Bosons with frustrated hopping on the zigzag chain at fixed chemical potential: moment bootstrap

Each site of the infinite zigzag chain (short bonds join i to i + 1, and long bonds i to i + 2) holds any number of bosons, n = b†b. A site has 2 short bonds and 2 long bonds.
H = Σ_short (b_i†b_j + h.c.) + ½ Σ_long (b_i†b_j + h.c.) + 15 Σ n_i(n_i − 1) − 15 Σ n_i.
Bound e, the lowest energy per site over all particle numbers.

Bounds and proved ranges are rounded outwards (lower ends down, upper ends up). Gaps come from the rounded bounds.

For a first lower bound, dropping (b_i + b_j)†(b_i + b_j) ≥ 0 from every bond leaves 15n(n − 1) − 18n on each site. For n = 0, 1, 2, … this convex function starts 0, −18, −6, 36, so e ≥ −18.

Trial states give the upper bounds −15 from mean-field theory, which has n = 1; −15.10709 from a product of clusters of 4 sites; −15.07454, −15.14546, −15.14835 and −15.14837 from matrix-product states of bond dimension 2, 4, 8 and 12.

The bootstrap works with the moments of a large periodic lattice's ground state, which stays a ground state when averaged over the space group, complex conjugation and the global phase. Let 1 be a neighbour of site 0 across a short bond and 2 be a neighbour across a long bond, and average over the choices. Then
e = −15⟨n⟩ + 15⟨b†²b²⟩ + 2⟨b₀†b₁⟩ + ⟨b₀†b₂⟩.
Minimizing this under constraints that the ground state obeys gives a lower bound. For any operators O, the matrix ⟨O†O′⟩ is positive (positivity), and ⟨[H, O]⟩ = 0 (stationarity). As no O can lower the energy, the matrix G(O, O′) = ½⟨O†[H, O′] + O′†[H, O]⟩ is positive too (stability). For example,
G(b, b) = 15⟨n⟩ − 30⟨b†²b²⟩ − 2⟨b₀†b₁⟩ − ⟨b₀†b₂⟩
G(b†, b†) = −15 + 45⟨n⟩ + 30⟨b†²b²⟩ + 2⟨b₀†b₁⟩ + ⟨b₀†b₂⟩
G(n, n) = −2⟨b₀†b₁⟩ − ⟨b₀†b₂⟩
G(b², b²) = −60⟨b†³b³⟩ − 4⟨b₀†²b₀b₁⟩ − 2⟨b₀†²b₀b₂⟩
G(b†b², b†b²) = −15⟨b†²b²⟩ − 75⟨b†³b³⟩ − 30⟨b†⁴b⁴⟩ − 4⟨b₀†²b₀b₁⟩ − 2⟨b₀†²b₀b₂⟩ − 2⟨b₀†³b₀²b₁⟩ − ⟨b₀†³b₀²b₂⟩
G(b†², b†²) = 360⟨n⟩ + 360⟨b†²b²⟩ + 60⟨b†³b³⟩ + 8⟨b₀†b₁⟩ + 4⟨b₀†b₂⟩ + 4⟨b₀†²b₀b₁⟩ + 2⟨b₀†²b₀b₂⟩
G(b, b†b²) = −15⟨b†²b²⟩ − 30⟨b†³b³⟩ − 2⟨b₀†²b₀b₁⟩ − ⟨b₀†²b₀b₂⟩

The first rung is positivity for the operators 1, b₀², b₀³, and b, b† and n on site 0 and its 4 neighbours. Later rungs add stationarity and stability, which grow with the moments in use, and these groups of operators with their adjoints (not counting any that the first rung has):
hops (8 operators): b_i†b_j, n_j on bonds at site 0
far (48 operators): b within seven steps
two-step (20 operators): b_i†b_k for two-step paths that contain site 0, other than the hops
cubics (42 operators): b_i, n_i b_i, n_i b_j, b_i†b_j² on the hops' bonds
pairs (17 operators): b_i², b_i b_j there
quartics (25 operators): b_i†²b_i², b_i†²b_i b_j, n_i n_j there
integers: ⟨O†(n₀ − m)(n₀ − m − 1)O′⟩ is positive, for m = 0…3 and O of degree 2 or less
Each dual certificate is checked in interval arithmetic. Its residual is controlled by a priori bounds ⟨b†ᵏbᵏ⟩ ≤ 1.6, 0.97, 0.16, 0.058, … for k = 1, 2, …, which follow from G(bᵏ, bᵏ) ≥ 0.

Each row keeps the earlier constraints. Where there was a choice, the first column shows the gap that each candidate would leave, and the best was taken. Gaps to −15.14837 are relative to the size of the best trial state's hopping energy, which is 0.280.
gap if added | added | moments | largest matrix | e ≥ | gap | seconds (other candidates excluded)
– | first rung | 11 | 6 | −16.53751 | 496% | 0.02
– | stationarity and stability | 17 | 6 | −16.53751 | 496% | 0.03
hops 44%, far 496%, two-step 146%, cubics 56%, pairs 496%, quartics 482%, integers 483% | hops | 84 | 14 | −15.27024 | 44% | 0.04
far 44%, two-step 15%, cubics 13%, pairs 31%, quartics 6.4%, integers 44% | quartics | 221 | 39 | −15.16620 | 6.4% | 0.1
far 6.4%, two-step 2.2%, cubics 3.0%, pairs 5.3%, integers 5.1% | two-step | 407 | 59 | −15.15445 | 2.2% | 0.3
far 1.5%, cubics 0.79%, pairs 1.8%, integers 1.8% | cubics | 589 | 59 | −15.15058 | 0.79% | 0.8
far 0.30%, pairs 0.79%, integers 0.68% | far | 1170 | 59 | −15.14921 | 0.30% | 4
pairs 0.30%, integers 0.23% | integers | 1191 | 59 | −15.14902 | 0.23% | 4
– | pairs | 1191 | 59 | −15.14899 | 0.22% | 6
The last rung has 175 stationarity equations. Its gap is 30% without stability, 0.98% without cubics, 0.97%* without quartics, 0.70% without hops, 0.68% without far, 0.52% without two-step, 0.30% without integers, 0.26% without stationarity and 0.23% without pairs. An asterisk means that the solver stalled short of the optimum, and the entry is the best that was certified with those constraints or some of them.

Some optimal moments of the first and last rungs follow. They are uncertified, and quantities at an optimum use their unrounded values. Extremizing a moment on the last rung, with the energy held below the best trial state's, proves a range for it. A dash marks a first-rung moment that isn't in e, or a range that wasn't calculated.
moment | first rung | last rung | proved range
⟨n⟩ | 1.05000 | 1.00005 | 0.99988 to 1.00013
⟨b†²b²⟩ | 0.05250 | 0.00890 | 0.00872 to 0.00902
⟨b₀†b₁⟩ | −0.5250 | −0.1153 | −0.1160 to −0.1144
⟨b₀†b₂⟩ | −0.525 | −0.051 | –
⟨n₀n₁⟩ | – | 0.996 | –
⟨b†³b³⟩ | – | 0.00002 | –
At the last optimum, G(b, b†b²)² ≤ G(b, b) G(b†b², b†b²) reads 0.00513² ≤ 15.0 × 0.144. The bounds leave open whether the density is exactly 1. Maximizing e under the same constraints, with no trial state, gives e ≤ −15.13374. In all, −15.14899 ≤ e ≤ −15.14837. Fitted to the last rung's moments, the operator A ≈ b₀ + 37.7n₀b₀ + 1.97 Σ_short b_j + 1.44 Σ_long b_j + 0.67n₀ Σ_short b_j + 0.07n₀ Σ_long b_j + 5.53 Σ_short n_j b_j − 0.056 Σ_long n_j b_j has ⟨A†A⟩ = 0.024 before rounding, against 1.0 for its first term alone, so its square is a nearly tight constraint.

With stationarity, stability, hops, quartics and two-step added, at other chemical potentials:
coefficient of Σ n | e ≥ | trial state's e | ⟨n⟩
0 | −0.607 | −0.507 | 0.37 to 0.74
−15/2 | −7.687 | −7.648 | 0.986 to 1.001
−45/2 | −22.6550 | −22.6483 | 0.9991 to 1.0025
−30 | −31.51 | −31.06 | 1.29 to 1.86